The best order of 7 unequal ions in a linear harmonic trap

7 classical particles move on the x axis: 4 of kind A (charge q = 3, trap energy 1.5x²), 2 of kind B (charge q = 4, trap energy 2x²) and 1 of kind C (charge q = 6, trap energy 3x²). A pair at distance r adds qq′/r. Find the order in the ground state, and enclose its energy E₀.

Bounds, including the cost of other orders, are rounded outwards (lower ones down, upper ones up), and the closest rival's energy down and its slack up. Percentages come from the printed bounds.

Clusters first. Write each trap energy as kx²/2. The k total 26, so Lagrange's identity bounds the trap energy below by Σ_pairs kk′r²/52, and each pair can be minimized alone.
pair | number | energy | best r | minimum
AA | 6 | (9/52)r² + 9/r | 2.962 | 4.5570
AB | 8 | (3/13)r² + 12/r | 2.962 | 6.0760
AC | 4 | (9/26)r² + 18/r | 2.962 | 9.1139
BB | 1 | (4/13)r² + 16/r | 2.962 | 8.1013
BC | 2 | (6/13)r² + 24/r | 2.962 | 12.1519
So E₀ ≥ 144.81. The sum of a triple's three such pair energies has the minimum (certified as below) AAA 15.253 (×4), ABA 18.495 (×12), ACA 24.842 (×6), ABB 22.493 (×4), ACB 29.954 (×8), BCB 35.724 (×1). Each pair lies in 5 triples, and dividing the total by 5 gives E₀ ≥ 159.46. The 35 clusters of 4, divided by 10, give 171.42. The 21 clusters of 5, divided by 10, give 180.81.

In a fixed order each pair energy is convex in x′ − x, so it lies above its tangent at trial positions, a constant force qq′/r². The particles then decouple. With G the net force on one from the others, minimizing kx²/2 − Gx gives E ≥ E_trial − Σ (kx − G)²/(2k) for that whole order. Take AABCBAA at −3.65, −2.46, −1.34, 0, 1.34, 2.46, 3.65. For each later particle, a row gives the distance, the pair energy and the force on that particle.
A₁ | 1.19, 7.563, 6.355 | 2.31, 5.195, 2.249 | 3.65, 4.932, 1.351 | 4.99, 2.405, 0.482 | 6.11, 1.473, 0.241 | 7.3, 1.233, 0.169
A₂ | 1.12, 10.714, 9.566 | 2.46, 7.317, 2.974 | 3.8, 3.158, 0.831 | 4.92, 1.829, 0.372 | 6.11, 1.473, 0.241
B₃ | 1.34, 17.91, 13.366 | 2.68, 5.97, 2.228 | 3.8, 3.158, 0.831 | 4.99, 2.405, 0.482
C₄ | 1.34, 17.91, 13.366 | 2.46, 7.317, 2.974 | 3.65, 4.932, 1.351
B₅ | 1.12, 10.714, 9.566 | 2.31, 5.195, 2.249
A₆ | 1.19, 7.563, 6.355
particle | G | kx | slack
A₁ | −10.847 | −10.95 | 0.00177
A₂ | −7.629 | −7.38 | 0.0103
B₃ | −5.092 | −5.36 | 0.00898
C₄ | 0 | 0 | 0
B₅ | 5.092 | 5.36 | 0.00898
A₆ | 7.629 | 7.38 | 0.0103
A₇ | 10.847 | 10.95 | 0.00177
The rows' pair energies sum to 22.801 + 24.491 + 29.443 + 30.159 + 15.909 + 7.563, and the trap adds 65.305. The minimum for AABCBAA is therefore in [195.628, 195.671].

trial for AABCBAA | lower | upper | gap/E₀
equal spacing 1.2 from −3.6, matched to the equilibrium | 188.2 | 196.4 | 4.2%
equilibrium rounded to 0.1 | 192.5 | 195.9 | 1.7%
equilibrium rounded to 0.01 | 195.628 | 195.671 | 0.022%
equilibrium rounded to 0.001 | 195.66790 | 195.66810 | 0.00010%
Measured from the final upper bound, the cluster bounds leave 26%, 19%, 12% and 7.6%.

The closest rival, AABBCAA, taken at −3.66, −2.48, −1.37, −0.22, 1.11, 2.42, 3.62, has the unbalanced forces 0.01, −0.199, 0.19, 0.238, −0.348, 0.154, −0.045, so it can't go below its energy less its slack, 195.888 − 0.033 = 195.855. Certifying all 54 orders (up to reflection) at their equilibria, in interval arithmetic, took 0.05 s. The table has the lowest 14 and the highest two.
rank | order | spacings | E, at least
1 | AABCBAA | 1.18, 1.13, 1.34, 1.34, 1.13, 1.18 | 195.66808
2 | AABBCAA | 1.18, 1.12, 1.15, 1.32, 1.32, 1.20 | 195.886
3 | AAACBBA | 1.17, 1.02, 1.23, 1.33, 1.22, 1.31 | 195.900
4 | AABCABA | 1.18, 1.13, 1.33, 1.22, 1.11, 1.30 | 195.906
5 | AAABCBA | 1.17, 1.00, 1.05, 1.31, 1.41, 1.32 | 196.103
6 | ABACABA | 1.30, 1.10, 1.22, 1.22, 1.10, 1.30 | 196.148
7 | AABACBA | 1.18, 1.11, 1.04, 1.20, 1.41, 1.32 | 196.160
8 | AACBABA | 1.20, 1.32, 1.32, 1.04, 1.09, 1.30 | 196.170
9 | AACABBA | 1.19, 1.31, 1.20, 1.04, 1.20, 1.31 | 196.217
10 | ABAACBA | 1.30, 1.09, 0.94, 1.19, 1.41, 1.32 | 196.472
11 | AAACBAB | 1.17, 1.02, 1.22, 1.32, 1.10, 1.24 | 196.496
12 | AABCAAB | 1.18, 1.13, 1.33, 1.21, 0.99, 1.23 | 196.529
13 | AAABCAB | 1.17, 1.00, 1.05, 1.31, 1.29, 1.25 | 196.655
14 | AAACABB | 1.17, 1.01, 1.22, 1.21, 1.08, 1.36 | 196.69
53 | BAAAABC | 1.21, 0.96, 0.91, 0.90, 1.03, 1.46 | 200.03
54 | BBAAAAC | 1.35, 1.05, 0.91, 0.90, 0.94, 1.32 | 200.14
The first equilibrium's energy is at most 195.66809. So 195.66808 ≤ E₀ ≤ 195.66809, and the ground state is AABCBAA. Any inequivalent order costs at least 0.21 more, about 0.11% of E₀.